One electron on the bare nuclei of C₄H₅N₂P (SMILES Pc1ncccn1)

The 12 nuclei of C₄H₅N₂P are fixed by this idealized Z-matrix, in bohr and degrees:
P1
C2 P1 3.38
N3 C2 2.54 P1 117
C4 N3 2.54 C2 116 P1 180
C5 C4 2.6 N3 123.5 C2 0
C6 C5 2.6 C4 115.5 N3 0
N7 C6 2.54 C5 123.5 C4 0
H8 P1 2.67 C2 97 N3 −40
H9 P1 2.67 C2 97 N3 −139
H10 C4 2.05 N3 115.5 C2 180
H11 C5 2.04 C4 122 N3 180
H12 C6 2.05 C5 121 C4 180
One nonrelativistic electron in ℝ³ has H = −½Δ − Σ Zᵢ/rᵢ in atomic units. We enclose the deepest levels of this ion, C₄H₅N₂P⁵⁷⁺.

Bounds are rounded outwards (lower ones down, upper ones up). Percentages come from the printed numbers.

Near a nucleus Z, the other 11 attract by Φ + U₁ + U₂ + …, where the multipole Uₗ has the angular mean square (Mₗrˡ)²/(2l+1), so M₁ is the field. Its 1s level should be near e = −Z²/2 − Φ. Distances are shown rounded, but all sums use them unrounded.
P1: Φ = 6/3.38 + 7/5.07 + 6/7.41 + 6/8.47 + 6/7.42 + 7/5.08 + 2×1/2.67 + 1/8.96 + 1/10.5 + 1/8.97 ≈ 7.930, so e ≈ −120.430. The fields, 0.53 from C2, 0.27 from N3, 0.27 from N7, 0.14 from H8 and 7 more, combine to M₁ = 1.31; M₂ = 0.222 and M₃ = 0.073.

Cutting space into disjoint balls and their exterior, with Neumann conditions, lowers every level. For a nucleus alone in a ball of radius d, the slopes of hydrogen's regular s and p solutions at Zd give floors, in units of Z²: P (d = 1) has its first two levels above −0.501×225 and −0.126×225; N (d = 0.7) has no level under −0.508×49; C (d = 0.7) has no level under −0.522×36; H (d = 0.6) has no level under −2.557. In N3's ball the others attract by at most Σ Z/(distance − 0.7) ≈ 15/4.37 + 2×6/1.84 + 6/3.83 + 6/4.43 + 7/3.81 + 1/4.45 + 1/5.99 + 1/3.19 + 1/5.68 + 1/6.47, which rounds up to 15.8. The exterior's potential is harmonic, so it is lowest on some ball's surface. For each ball, here are that attraction, the floors under its first two levels, and the floor under the potential on its surface.
ball | others | first | second | surface
P1 | 10.2 | −123.0 | −38.6 | −25.2
C2 | 19.0 | −37.8 | – | −27.6
N3, N7 | 15.8 | −40.7 | – | −25.8
C4, C6 | 15.6 | −34.4 | – | −24.2
C5 | 14.9 | −33.7 | – | −23.5
H8 (the worst H) | 14.4 | −17.0 | – | −16.1
So at most one level lies under ρ = −40.7, set by N3's first level, and the ground energy is at least −123, against −1682 for the united atom. The balls tried give no ρ a full hartree above the 1s levels of C and N, so those aren't enclosed.

With that count, Temple's lower bound lies about σ²/(−40.7 − e) under the energy of a trial function with variance σ². A plain 1s has σ² ≈ M₁²/Z² + 9M₂²/2Z⁴ + 45M₃²/Z⁶. The factor 1 + Σ Uₗ(1/(lZ²) + r/((l+1)Z)), over l ≤ L, cancels those multipoles and gains about 9M₁²/4Z⁴ + 15M₂²/2Z⁶ + 525M₃²/8Z⁸.
P1: σ² ≈ 1.31²/225 + 0.222²/11250 + 0.073²/253125 ≈ 0.0076, and with every remainder bounded it is at most 0.0077, costing 0.0077/79.7 = 9.7×10⁻⁵. Polarizing gains 7.6×10⁻⁵ + 3.2×10⁻⁸ + 1.4×10⁻¹⁰, and leaves σ² ≤ 5.0×10⁻⁶, 6.6×10⁻⁸, 4.3×10⁻⁸ for L = 1, 2, 3.

Temple's and Ritz's bounds take 0.1 s of interval arithmetic. The table has the level's enclosure without polarization, its widths before rounding as L grows, and the best enclosure.
level | near | L=0 | widths at L=1, 2, 3 | best | width/Φ
1 | P1 | [−120.429681, −120.429583] | 6×10⁻⁸, 8×10⁻¹⁰, 5×10⁻¹⁰ | [−120.429660611, −120.429660610] | 1×10⁻⁸%

To more digits P1's e is in [−120.4295838, −120.4295837], so level 1 lies between 7.68×10⁻⁵ and 7.70×10⁻⁵ below it. The balls' −123 was 2.1% too low.